Handy–Bessis bounds for the asymmetric double well x⁴ + 0.5x³ − 8x²

A particle on the whole line has H = ½p² + V, with V = x⁴ + 0.5x³ − 8x² and ħ = m = 1. V has a local minimum of −20.6 at x ≈ −2.20; a local minimum of −12.5 at x ≈ 1.82; a local maximum of 0 at x = 0. Bound the lowest level, E₀.

Bounds, including derived ones, are rounded outwards (lower ones down, upper ones up). Widths come from the printed numbers.

The lowest state has no node, so μₜ = ∫xᵗψ dx are the moments of a positive measure. For a test function h, (H − E)h = R with
  R = −0.5h″ + (x⁴ + 0.5x³ − 8x² − E)h.
At E = E₀, ∫Rψ dx = 0. Taking h = xᵗ gives
  μₜ₊₄ + 0.5μₜ₊₃ − 8μₜ₊₂ − Eμₜ − 0.5t(t − 1)μₜ₋₂ = 0
With μ₀ = 1, in terms of E, μ₁, μ₂ and μ₃,
  μ₄ = E + 8μ₂ − 0.5μ₃
  μ₅ = −0.5E + Eμ₁ − 4μ₂ + 8.25μ₃
  μ₆ = 1 + 8.25E − 0.5Eμ₁ + 66μ₂ + Eμ₂ − 8.125μ₃
  μ₇ = (−8 − 130E + 48μ₁ + 132Eμ₁ − 1040μ₂ − 8Eμ₂ + 1121μ₃ + 16Eμ₃)/16

Their Hankel matrix must be positive. For instance,
  μ₂μ₄ − μ₃² = Eμ₂ + 8μ₂² − 0.5μ₂μ₃ − μ₃² ≥ 0
  μ₄μ₆ − μ₅² = E + 8E² + 0.5E²μ₁ + 8μ₂ + 128Eμ₂ + E²μ₂ − 0.5μ₃ − 4Eμ₃ − E²μ₁² + 4Eμ₁μ₂ − 16.25Eμ₁μ₃ + 512μ₂² + 8Eμ₂² − 32μ₂μ₃ − 0.5Eμ₂μ₃ − 64μ₃² ≥ 0
Where that fails, some h has R > 0, which the integral above forbids at E₀. At E = −19.3,
  h = x⁴ + 9x³ + 29x² + 39.6x + 20.1
  h″ = 12x² + 54x + 58
  R = x⁸ + 9.5x⁷ + 25.5x⁶ − 17.9x⁵ − 172.8x⁴ − 133.05x³ + 392.9x² + 737.28x + 358.93
R is positive, with minimum 0.11 at x ≈ −2.16. As h > 0 too, the local energy E + R/h exceeds E, and E₀ > −19.3 (Barta).
At E = −16.5,
  h = x⁸ + 10x⁷ + 36x⁶ + 60x⁵ + 90x⁴ + 247x³ + 448x² + 375x + 120
  h″ = 56x⁶ + 420x⁵ + 1080x⁴ + 1200x³ + 1080x² + 1482x + 896
  R = x¹² + 10.5x¹¹ + 33x¹⁰ − 2x⁹ − 151.5x⁸ − 23x⁷ + 417.5x⁶ − 597x⁵ − 2331.5x⁴ + 535.5x³ + 5892x² + 5446.5x + 1532
R is positive, with minimum 0.47 at x ≈ −1.72. Here h changes sign at x ≈ −2.84 and −1.33. Kept only where h < 0, so that hR < 0, the test function is a trial state of energy below E, so E₀ < −16.5.
The table has the best bounds found as more moments are used, each with an exactly checked h. Diagonalization guides the search for E. The interval's width is relative to the first excitation energy, E₁ − E₀ ≈ 5.58.

moments up to | matrix size | E₀ | width | seconds
x⁴ | 3 | ≥ −20.7 | — | 0.01
x⁶ | 4 | ≥ −20.7 | — | 0.01
x⁸ | 5 | ≥ −18.9 | — | 0.02
x¹⁰ | 6 | [−18.8, −16.0] | 0.50 | 0.02
x¹² | 7 | [−18.15, −16.8] | 0.24 | 0.02
x¹⁴ | 8 | [−17.92, −17.33] | 0.11 | 0.03
x¹⁶ | 9 | [−17.87, −17.55] | 0.057 | 0.03
x²⁰ | 11 | [−17.740, −17.655] | 0.015 | 0.05
x²⁴ | 13 | [−17.714, −17.691] | 0.0041 | 0.07
x²⁸ | 15 | [−17.7086, −17.7034] | 9.3×10⁻⁴ | 0.09
x³² | 17 | [−17.7057, −17.7045] | 2.2×10⁻⁴ | 0.1
x⁴⁰ | 21 | [−17.705120, −17.705065] | 9.9×10⁻⁶ | 0.2

Any positive factor may multiply both the measure and the test function, which changes the recursion. With moments up to x¹⁶, and factors scaled to the diagonalized state's size:

factor | E₀ | width
exp(−0.02x²) | [−17.87, −17.54] | 0.059
exp(−0.06x²) | [−17.86, −17.59] | 0.048
exp(−0.14x²) | [−17.83, −17.60] | 0.041

With the factor exp(−0.14x²),
  R = −0.5h″ + 0.28xh′ + (x⁴ + 0.5x³ − 8.0392x² + 0.14 − E)h
  μₜ₊₄ + 0.5μₜ₊₃ − 8.0392μₜ₊₂ + [0.14(2t + 1) − E]μₜ − 0.5t(t − 1)μₜ₋₂ = 0
At E = −18.7,
  h = x⁶ + 8x⁵ + 22x⁴ + 25x³ + 17x² + 19x + 14.6
  h′ = 6x⁵ + 40x⁴ + 88x³ + 75x² + 34x + 19
  h″ = 30x⁴ + 160x³ + 264x² + 150x + 34
  R = x¹⁰ + 8.5x⁹ + 17.9608x⁸ − 28.3136x⁷ − 126.8424x⁶ − 11.56x⁵ + 311.5536x⁴ + 266.5552x³ + 80.42768x² + 288.28x + 258.064
R is positive, with minimum 0.31 at x ≈ −2.19. Also h > 0, so E₀ > −18.7.
At E = −17.2,
  h = x⁸ + 13x⁷ + 69x⁶ + 193x⁵ + 308x⁴ + 285.7x³ + 151.7x² + 46.6x + 9.07
  h′ = 8x⁷ + 91x⁶ + 414x⁵ + 965x⁴ + 1232x³ + 857.1x² + 303.4x + 46.6
  h″ = 56x⁶ + 546x⁵ + 2070x⁴ + 3860x³ + 3696x² + 1714.2x + 303.4
  R = x¹² + 13.5x¹¹ + 67.4608x¹⁰ + 122.9904x⁹ − 130.6248x⁸ − 860.9656x⁷ − 897.1436x⁶ + 1169.47056x⁵ + 3463.50336x⁴ + 2893.93428x³ + 794.514456x² − 36.008x + 5.5738
R is positive, with minimum 0.042 at x ≈ −1.84. Here h changes sign at x ≈ −2.91 and −1.25, so E₀ < −17.2.

moments up to | E₀ with this factor | width | seconds
x⁴ | ≥ −20.7 | — | 0.009
x⁶ | [−20.4, 0.3] | 3.7 | 0.02
x⁸ | [−19.2, −0.1] | 3.4 | 0.02
x¹⁰ | [−18.4, −15.0] | 0.61 | 0.02
x¹² | [−18.3, −17.32] | 0.18 | 0.02
x¹⁴ | [−17.85, −17.33] | 0.093 | 0.03
x¹⁶ | [−17.83, −17.60] | 0.041 | 0.03
x²⁰ | [−17.725, −17.660] | 0.012 | 0.05
x²⁴ | [−17.716, −17.699] | 0.0030 | 0.07
x²⁸ | [−17.7069, −17.7035] | 6.1×10⁻⁴ | 0.09
x³² | [−17.70530, −17.70459] | 1.3×10⁻⁴ | 0.1
x⁴⁰ | [−17.705106, −17.705078] | 5.0×10⁻⁶ | 0.3

E₀ is concave in the coefficient of x⁴ in V, with slope ⟨x⁴⟩. The same method gives E₀ ≥ −17.938948 at 0.99 and E₀ ≥ −17.476341 at 1.01. The chords to E₀ ≤ −17.705078 at 1 put ⟨x⁴⟩ in [22.87, 23.39], and diagonalization gives 23.13.

Let E* be the lowest level for V = x⁴ + 0.5x³ − 4x². With test functions exp(−0.14x²) h,
  R = −0.5h″ + 0.28xh′ + (x⁴ + 0.5x³ − 4.0392x² + 0.14 − E)h
  μₜ₊₄ + 0.5μₜ₊₃ − 4.0392μₜ₊₂ + [0.14(2t + 1) − E]μₜ − 0.5t(t − 1)μₜ₋₂ = 0
  μ₄ = (−175 + 1250E + 5049μ₂ − 625μ₃)/1250
  μ₅ = (175 − 1250E − 1050μ₁ + 2500Eμ₁ − 5049μ₂ + 10723μ₃)/2500
  μ₆ = (1248475 + 13403750E + 656250μ₁ − 1562500Eμ₁ + 51952927μ₂ + 3125000Eμ₂ − 13013125μ₃)/3125000
At E = −5,
  h = x⁴ + 7x³ + 15x² + 10x + 4
  h′ = 4x³ + 21x² + 30x + 10
  h″ = 12x² + 42x + 30
  R = x⁸ + 7.5x⁷ + 14.4608x⁶ − 10.7744x⁵ − 45.328x⁴ + 3.468x³ + 63.3432x² + 33.2x + 5.56
R is positive, with minimum 0.48 at x ≈ −1.64. Also h > 0, so E* > −5.
At E = 2,
  h = x⁶ + 1000x² + 500x − 4000
  h′ = 6x⁵ + 2000x + 500
  h″ = 30x⁴ + 2000
  R = x¹⁰ + 0.5x⁹ − 4.0392x⁸ + 999.82x⁶ + 1000x⁵ − 7804.2x⁴ − 4019.6x³ + 14856.8x² − 790x + 6440
R is positive, with minimum 680 at x ≈ 1.82. Here h changes sign at x ≈ −2.23 and 1.76, so E* < 2.
Moments up to x⁴⁰ put E* in [−3.707466, −3.7074560], and E* − E₀ in [13.997612, 13.997650].